Two-sided Dirac bounds for a quark with scalar confinement

In the continuum in three dimensions (ħ = c = 1, unit mass), the radial Dirac equations are G′ + κG/r = (1 + S + E − V)F and F′ − κF/r = (1 + S − E + V)G, with V = 0 and S = 0.4√r. Bound the lowest level above −1 for κ = −1, κ = −2 and κ = 1. Errors are relative to E.

Bounds are rounded outwards (lower ones down, upper ones up). Errors come from the printed numbers.

Eliminating F shows that Q = ∫[(G′ + κG/r)²/(1 + S + E − V) + (1 + S − E + V)G²] dr vanishes on an eigenfunction. Its denominator is positive for E > −1, as V ≤ S. Completing the square with any guess y(r) for −F/G gives Q ≥ ∫(1 + y²)(L − E)G² dr, where L = V + ((1 + S)(1 − y²) + y′ − 2κy/r)/(1 + y²). So E ≥ inf L. Since Q falls as E rises, any G with Q < 0 at a trial energy puts a level below it (Talman's minimax). Averages are taken in G². From a simple start, and with coefficients from convex optimization, each step adds the term that does best and can be rounded and proved in interval arithmetic, with near ties going to the shorter formula. A few of the others, picked by rank, are compared with it, using unrounded and uncertified optima. The tables give L at a few radii, the lower bound's error, and the time to round and prove it. Errors are measured from the middle of a validated node count's interval.

Take κ = −1.
1. With y = 0.2, L = V + (0.96(1 + S) + 0.4/r)/1.04 ≥ 1.63, tightest at r ≈ 1.6.
2. Adding e^(−0.5r) removes 93% of the error. That gain would be 99.6% as large with r/(5 + r) and 43% with r/(0.5 + r). With y = 0.3 − 0.284e^(−0.5r), y′ + 2y/r = 0.6/r + 0.142(r − 4)e^(−0.5r)/r and L ≥ 1.6887, tightest at r ≈ 2.2.
3. Adding r/(5 + r) removes 57% of the error. That gain would be 99% as large with e^(−0.1r) and 9.6% with e^(−5r). With y = 0.14 − 0.112e^(−0.5r) + 0.351r/(5 + r), y′ + 2y/r = 0.28/r + 0.056(r − 4)e^(−0.5r)/r + 0.351(15 + 2r)/(5 + r)² and L ≥ 1.6911, tightest at r ≈ 0.96 and 2.9.
4. Adding 1/(2 + r) removes 93% of the error. That gain would be 97% as large with e^(−2r) and 34% with r e^(−0.2r). With y = 0.196 + 0.102e^(−0.5r) + 0.3859r/(5 + r) − 0.58187/(2 + r), y′ + 2y/r = 0.392/r + 0.051(4/r − 1)e^(−0.5r) + 0.3859(15 + 2r)/(5 + r)² − 0.58187(4 + r)/(r(2 + r)²) and L ≥ 1.69282, tightest at r ≈ 0.67 and 2.0.
A node count gives 1.692946 < E < 1.692947.
step | L(0.4) | L(1.1) | L(2) | L(3.1) | L(5) | error | time
1 | 2.118 | 1.660 | 1.638 | 1.697 | 1.826 | 3.7% | 10 ms
2 | 1.6932 | 1.6913 | 1.6890 | 1.6938 | 1.7386 | 0.25% | 60 ms
3 | 1.7141 | 1.6913 | 1.6921 | 1.6914 | 1.7017 | 0.11% | 0.1 s
4 | 1.69396 | 1.69292 | 1.69283 | 1.69288 | 1.69294 | 0.0075% | 0.3 s
G = r e^(−0.67r) has ⟨V + S⟩ = 15√134 √π/536 ≈ 0.57419 and ⟨0.67²/(2.712 + S − V)⟩ ≈ 0.13696, whose sum is below 0.712, so E ≤ 1.712 (1.1%). G = r e^(−1.2√(r² + 9)) has ⟨V + S⟩ ≈ 0.5586266 and ⟨(1.2r/√(9 + r²))²/(2.69311 + S − V)⟩ ≈ 0.1344736, whose sum is below 0.69311, so E ≤ 1.69311 (0.0097%). The Schrödinger equation gives about 1.7668, rest mass included, which these bounds exclude even without the node count.

Take κ = −2.
1. With y = 0.2, L = V + (0.96(1 + S) + 0.8/r)/1.04 ≥ 1.814, tightest at r ≈ 2.6.
2. Adding r/(5 + r) removes 99% of the error. That gain would be 98% as large with r e^(−0.1r). With y = 0.022 + 0.5059r/(5 + r), y′ + 4y/r = 0.088/r + 0.5059(25 + 4r)/(5 + r)² and L ≥ 1.85531, tightest at r ≈ 1.6 and 3.9.
3. Adding r/√(25 + r²) removes 63% of the error. That gain would be 84% as large with r e^(−r). With y = 0.012 + 0.68r/(5 + r) − 0.10758r/√(25 + r²), y′ + 4y/r = 0.048/r + 0.68(25 + 4r)/(5 + r)² − 0.10758(125 + 4r²)/(25 + r²)^(3/2) and L ≥ 1.8556, tightest at r ≈ 1.2 and 3.3.
A node count gives 1.8557701 < E < 1.8557702.
step | L(1) | L(2) | L(3) | L(4.2) | L(6) | error | time
1 | 2.062 | 1.830 | 1.819 | 1.863 | 1.956 | 2.3% | 7 ms
2 | 1.85870 | 1.85550 | 1.85558 | 1.85539 | 1.85859 | 0.025% | 70 ms
3 | 1.85573 | 1.85585 | 1.85562 | 1.85574 | 1.85655 | 0.0092% | 0.2 s
G = r² e^(−0.77r) has ⟨V + S⟩ = 45√154 √π/1408 ≈ 0.70298 and ⟨0.77²/(2.87 + S − V)⟩ ≈ 0.16627, whose sum is below 0.87, so E ≤ 1.87 (0.77%). G = r² e^(−1.47√(r² + 25)) has ⟨V + S⟩ ≈ 0.69171370 and ⟨(1.47r/√(25 + r²))²/(2.85587 + S − V)⟩ ≈ 0.16414864, whose sum is below 0.85587, so E ≤ 1.85587 (0.0054%).

Take κ = 1.
1. With y = −1.04/r + 0.27, y′ − 2y/r = 3.12/r² − 0.54/r and L ≥ 1.838, tightest at r ≈ 2.9.
2. Adding e^(−0.2r) removes 99% of the error. That gain would be 99% as large with r/(5 + r). With y = −1.013/r + 0.417 − 0.2862e^(−0.2r), y′ − 2y/r = 3.039/r² − 0.834/r + 0.05724(10 + r)e^(−0.2r)/r and L ≥ 1.8669, tightest at r ≈ 1.8 and 4.0.
A node count gives 1.8671860 < E < 1.8671861.
step | L(0.8) | L(1.9) | L(3) | L(4.3) | L(6) | error | time
1 | 1.998 | 1.868 | 1.839 | 1.870 | 1.940 | 1.6% | 70 ms
2 | 1.86781 | 1.86692 | 1.86710 | 1.86697 | 1.87019 | 0.015% | 0.2 s
G = r² e^(−0.76r) has ⟨V + S⟩ = 315√38 √π/4864 ≈ 0.70759 and ⟨(3/r − 0.76)²/(2.882 + S − V)⟩ ≈ 0.17426, whose sum is below 0.882, so E ≤ 1.882 (0.79%). G = r² e^(−1.42√(r² + 25)) has ⟨V + S⟩ ≈ 0.69892599 and ⟨(3/r − 1.42r/√(25 + r²))²/(2.86723 + S − V)⟩ ≈ 0.16829787, whose sum is below 0.86723, so E ≤ 1.86723 (0.0024%).

Without the node counts, the best bounds above put E(−2) − E(−1) between 0.16249 and 0.16305, and E(1) − E(−2) between 0.01103 and 0.01163, which fixes the sign of this spin–orbit splitting.